Bounds on the spread of a π₁ hole in 1,2-azaborine

1,2-Azaborine, C₄H₆BN, is the planar ring NH–BH–CH–CH–CH–CH, numbered 1 to 6 in that order. The ring atoms lie on a circle in the yz plane, with z pointing from its centre to N1 and numbers increasing from +z towards +y, and outside bonds are radial. It has N1–B2 = 1.44, B2–C3 = 1.52, C3–C4 = 1.38, C4–C5 = 1.42, C5–C6 = 1.37, C6–N1 = 1.36, N–H = 1.01, B–H = 1.19 and C–H = 1.09 Å. Ĥ is the Coulomb Hamiltonian of 6 π electrons (36 more are frozen) in 6 orbitals: π₁² π₂² π₃² of Hartree–Fock (RHF) in cc-pVDZ, and the 3 virtual π combinations closest to the STO-3G space. Its rounded integrals define a finite-basis problem, not the continuum one. Energies are in eV, with totals counted from E(RHF) = −234.153 Eh. The Fock levels are π₁ −14.50 (47% on N1), π₂ −10.60 (36% on C4), π₃ −8.12 (30% on C3), π₄ 5.78 (30% on C4), π₅ 7.58 (42% on B2) and π₆ 12.46. Percentages are uncertified weights of orbitals on atoms and, below, of vectors in excitations i → a of the RHF determinant (only the largest are listed).

ψ is the lowest of 175 ¹A′ states (in Cs). An electron is suddenly removed from π₁. Bound the probability F(t) that the ion is left less than t above ψ, from k Lanczos steps on the normalized hole state. Their diagonal and off-diagonal elements a_k and b_k are fixed by its first 2k energy moments (ψ comes from an untimed, verified diagonalization). Bounds are rounded outwards. Widths are taken from the printed bounds; other table entries, intermediate steps and diagnostics use unrounded values.

The π₁ spin orbital has occupation 0.9883, and its hole spreads over 210 ²A″ states with mean a₁ = 14.758, against Koopmans' 14.50. The variance, b₁² = 3.624², is 16% π₁ π₃ → π₄, 15% π₁ π₂ → π₄ and 15% π₂² → π₄. By Cantelli, F(11) ≤ 3.624²/(3.624² + 3.758²) ≈ 0.482 and F(23) ≥ 8.242²/(3.624² + 8.242²) ≈ 0.837.

With a₂ = 24.679 and b₂ = 6.946, the orthonormal polynomials at t = 17 are p₁ = 2.242/3.624 = 0.6187 and p₂ = (−7.679×0.6187 − 3.624)/6.946 = −1.2057. So a line at 17 can hold at most 1/(1 + 0.6187² + 1.2057²) ≈ 0.353. It does so when the Lanczos matrix is extended to 3×3 with the diagonal element 17 − 6.946×0.6187/(−1.2057) ≈ 20.6, which gives the rounded weights 0.6129 at 12.6, 0.3525 at 17 and 0.0345 at 30.4. By the Chebyshev–Markov–Stieltjes inequalities, its weight below t, without and with that line, encloses the true one: F(17) is in [0.612, 0.966]. No gap is needed.

The chain goes on with (a, b) = (30.2, 10.0), (35.0, 11.1), …, and 32 steps take 4 ms. The table bounds F(t), and its last row the most that any cell of a fine partition of the energy axis can hold:
t | k = 1 | k = 2 | k = 4 | k = 8 | k = 16 | k = 32
11 | [0, 0.482] | [0, 0.229] | [0, 0.049] | [0, 0.023] | [0, 0.005] | [0.001, 0.002]
13 | [0, 0.810] | [0, 0.757] | [0, 0.739] | [0, 0.724] | [0.002, 0.709] | [0.691, 0.703]
14 | [0, 0.959] | [0.013, 0.937] | [0.300, 0.854] | [0.433, 0.821] | [0.637, 0.769] | [0.702, 0.703]
15 | [0.004, 1] | [0.229, 0.953] | [0.569, 0.876] | [0.640, 0.842] | [0.704, 0.798] | [0.783, 0.787]
16 | [0.105, 1] | [0.464, 0.960] | [0.668, 0.899] | [0.707, 0.867] | [0.731, 0.838] | [0.785, 0.788]
17 | [0.276, 1] | [0.612, 0.966] | [0.716, 0.925] | [0.741, 0.900] | [0.762, 0.874] | [0.786, 0.832]
19 | [0.578, 1] | [0.757, 0.977] | [0.776, 0.967] | [0.796, 0.957] | [0.830, 0.938] | [0.888, 0.914]
23 | [0.837, 1] | [0.860, 0.997] | [0.899, 0.988] | [0.921, 0.979] | [0.934, 0.973] | [0.952, 0.963]
any one line | ≤ 1 | ≤ 0.93 | ≤ 0.82 | ≤ 0.78 | ≤ 0.73 | ≤ 0.71

Diagonalization (uncertified) finds the main lines 0.70 at 12.99 (67% π₁ hole), 0.083 at 14.84 (55% π₃² → π₄), 0.049 at 17.06 (53% π₂ π₃ → π₄) and 0.068 at 18.40 (30% π₂ π₃ → π₅). The widest interval left, at t = 17, is 0.06 eV from the line at 17.06. By k = 32, at least 29% of the π₁ hole is provably outside its strongest line.

For each hole, the same bounds on F at a window's two ends bound the weight in it:
hole | occupation | a₁ | b₁ | k | heaviest Ritz line | window | weight in it
π₁ | 0.988 | 14.76 | 3.62 | 32 | 0.701 at 12.99 | 11 to 15 | [0.781, 0.785]
π₂ | 0.976 | 11.11 | 3.26 | 32 | 0.906 at 10.21 | 8 to 12 | [0.910, 0.911]
π₃ | 0.966 | 8.79 | 2.63 | 32 | 0.948 at 8.24 | 6 to 10 | [0.947, 0.948]